How many s, p, d, f and g electrons does Lr⁺ have?

The lawrencium ion Lr⁺ has 102 electrons and a fixed nucleus, with H = Σᵢ(−½∇ᵢ² − 103/rᵢ) + W (continuum, nonrelativistic, atomic units), where W sums 1/rᵢⱼ over 5151 pairs. Let n count the electrons with orbital angular momentum l. Bound ⟨n⟩ in an exact ground state, of energy E.

Bounds are rounded outwards (lower ones down, upper ones up). The gap and percentages come from the printed numbers.

The Hartree–Fock determinant [Rn] 5f¹⁴ 6d² ³F gives E ≤ −33557. So for any number t, a lower bound L on H + tn gives, in the ground state, t⟨n⟩ ≥ L − E ≥ L + 33557. Smearing the 102 electrons to Gaussians of width s lowers their repulsion, and their difference from a screening charge (charges q shaped like exp(−r²/a²)) has a positive Coulomb energy. Dropping that square gives Onsager's inequality W ≥ Σᵢu(rᵢ) − D, with u(r) = maxₛ[Σq erf(r/√(a² + s²))/r − 1/(√(2π)s)] and D = ΣΣqq′/√(π(a² + a′²)). That leaves independent electrons, whose lowest levels we add up. At t = 0, (q, a) = (3.9, 0.021), (15.5, 0.076), (38.8, 0.23), (41.5, 0.75) gives D ≤ 13005.64 (the unrounded sum of self-energies near 289, 1261, 2611, 916 and cross terms near 865, 739, 243, 2801, 963, 2316). At a few radii, with one term for each Gaussian and the smeared electron's self-energy last, adding the terms as rounded:

r | best s | u(r) | screened charge 103 − ru
0.01 | 0.011 | 175 + 226 + 190 + 62 − 36 = 617 | 96.8
0.03 | 0.016 | 116 + 214 + 189 + 62 − 25 = 556 | 86.3
0.1 | 0.034 | 39.0 + 141.1 + 177.3 + 62.0 − 11.7 = 407.7 | 62.2
0.3 | 0.080 | 13.0 + 51.7 + 118.8 + 59.0 − 5.0 = 237.5 | 31.8
1 | 0.27 | 3.90 + 15.50 + 38.80 + 38.34 − 1.48 = 95.06 | 7.9
3 | 1.2 | 1.30 + 5.16 + 12.93 + 13.80 − 0.33 = 32.86 | 4.4

Lower bounds on the filled levels of −½∇² − 103/r + u are 1s² −4701.25, 2s² −839.49, 2p⁶ −817.21, 3s² −221.61, 3p⁶ −209.97, 3d¹⁰ −187.71, 4s² −60.03, 4p⁶ −54.35, 4d¹⁰ −43.57, 4f¹⁴ −28.48, 5s² −14.03, 5p⁶ −11.63, 5d¹⁰ −7.27, 6s² −2.64, 6p⁶ −2.01, 5f¹⁴ −1.95, 6d² −1.15, so E ≥ −21062.94 − 13005.64 ≥ −34069. That gap, 512 or 1.5% of the upper bound's size, gets divided by t, so t can't be small, while a large t distorts the atom.

The term tn shifts every level of one l by t, so t > 0 bounds the count from below and t < 0 from above. Each time the screening is refitted and the levels are refilled. An l that the determinant leaves empty is only lowered. The table has the best t of a round series, and, if that gives information, a smaller and a larger one.

l | t | L | count
s | 150 | −33017 | ≥ 3.6
s | 300 | −32262 | ≥ 4.3
s | 700 | −30662 | ≥ 4.1
s | −20 | −34605 | ≤ 52.4
s | −50 | −35890 | ≤ 46.7
s | −100 | −38569 | ≤ 50.2
p | 100 | −32425 | ≥ 11.3
p | 200 | −31225 | ≥ 11.6
p | 500 | −29244 | ≥ 8.6
p | −20 | −34955 | ≤ 69.9
p | −50 | −36710 | ≤ 63.1
p | −100 | −40129 | ≤ 65.8
d | 30 | −33380 | ≥ 5.9
d | 70 | −32752 | ≥ 11.5
d | 150 | −31952 | ≥ 10.7
d | −20 | −35073 | ≤ 75.8
d | −50 | −36915 | ≤ 67.2
d | −100 | −40573 | ≤ 70.2
f | 20 | −33750 | ≥ −9.7 (no information)
f | 50 | −33459 | ≥ 1.9
f | 100 | −33459 | ≥ 0.9
f | −30 | −35459 | ≤ 63.4
f | −70 | −37753 | ≤ 60.0
f | −150 | −43503 | ≤ 66.4
g | −20 | −34532 | ≤ 48.8
g | −50 | −35798 | ≤ 44.9
g | −100 | −38703 | ≤ 51.5

With the s levels lowered by 50, (q, a) = (4.6, 0.023), (17.6, 0.086), (41.5, 0.26), (28.5, 5) gives D ≤ 9781.68 and, per electron, the lower bounds 1s² −4796.91, 2s² −933.79, 2p⁶ −861.59, 3s² −313.98, 3p⁶ −252.44, 3d¹⁰ −230.54, 4s² −149.94, 5s² −99.03, 4p⁶ −94.32, 4d¹⁰ −83.73, 6s² −78.16, 4f¹⁴ −68.95, 7s² −67.38, 8s² −61.13, 9s² −57.25, 10s² −54.75, 11s² −53.14, 12s² −52.11, 13s² −51.48, 14s² −51.10, 15s² −50.85, 16s² −50.68, 17s² −50.56, 18s² −50.47, 19s² −50.40, 20s² −50.35, 21s² −50.30, 22s² −50.27, 23s² −50.24, 24s² −50.21, 25s² −50.19, so H + tn ≥ −26107.44 − 9781.68 ≥ −35890. Compared with t = 0, the filling has 2 more in 7s, 2 more in 8s, 2 more in 9s, 2 more in 10s, 2 more in 11s, 2 more in 12s, 2 more in 13s, 2 more in 14s, 2 more in 15s, 2 more in 16s, 2 more in 17s, 2 more in 18s, 2 more in 19s, 2 more in 20s, 2 more in 21s, 2 more in 22s, 2 more in 23s, 2 more in 24s and 2 more in 25s, with 6 fewer in 5p, 10 fewer in 5d, 14 fewer in 5f, 6 fewer in 6p and 2 fewer in 6d. Hence the s count is ≤ (−35890 + 33557)/(−50) ≤ 46.7.

With the d levels raised by 70, (q, a) = (5.8, 0.026), (24.5, 0.11), (34.2, 0.34), (34.7, 0.95) gives D ≤ 11861.09 and, per electron, the lower bounds 1s² −4727.56, 2s² −862.37, 2p⁶ −840.31, 3s² −239.35, 3p⁶ −227.95, 3d¹⁰ −136.70, 4s² −72.92, 4p⁶ −67.39, 4f¹⁴ −42.53, 5s² −20.59, 5p⁶ −18.06, 5f¹⁴ −7.31, 6s² −4.91, 6p⁶ −3.96, 7s² −1.56, 7p⁶ −1.31, 5g¹⁴ −0.97, so H + tn ≥ −20890.74 − 11861.09 ≥ −32752. Compared with t = 0, the filling has 14 more in 5g, 2 more in 7s and 6 more in 7p, with 10 fewer in 4d, 10 fewer in 5d and 2 fewer in 6d. Hence the d count is ≥ (−32752 + 33557)/70 ≥ 11.5.

With the f levels lowered by 70, (q, a) = (5.7, 0.026), (25, 0.11), (33.3, 0.33), (34.1, 1.5) gives D ≤ 10805.19 and, per electron, the lower bounds 1s² −4741.28, 2s² −874.90, 2p⁶ −852.96, 3s² −252.37, 3p⁶ −240.91, 3d¹⁰ −219.41, 4f¹⁴ −126.13, 5f¹⁴ −88.99, 4s² −86.63, 4p⁶ −81.09, 6f¹⁴ −76.26, 7f¹⁴ −71.80, 8f¹⁰ −70.88, so H + tn ≥ −26947.54 − 10805.19 ≥ −37753. Compared with t = 0, the filling has 14 more in 6f, 14 more in 7f and 10 more in 8f, with 10 fewer in 4d, 2 fewer in 5s, 6 fewer in 5p, 10 fewer in 5d, 2 fewer in 6s, 6 fewer in 6p and 2 fewer in 6d. Hence the f count is ≤ (−37753 + 33557)/(−70) ≤ 60.0.

Taking the best rows, and that each count lies between 0 and 102:

l | determinant | certified
s | 2 + 2 + 2 + 2 + 2 + 2 | 4.3 to 46.7
p | 6 + 6 + 6 + 6 + 6 | 11.6 to 63.1
d | 10 + 10 + 10 + 2 | 11.5 to 67.2
f | 14 + 14 | 1.9 to 60.0
g | 0 | 0.0 to 44.9

The lower bounds account for 29.3 of the 102 electrons, or 29%. The table shows a positive mean count for s, p, d and f, and leaves that open for g.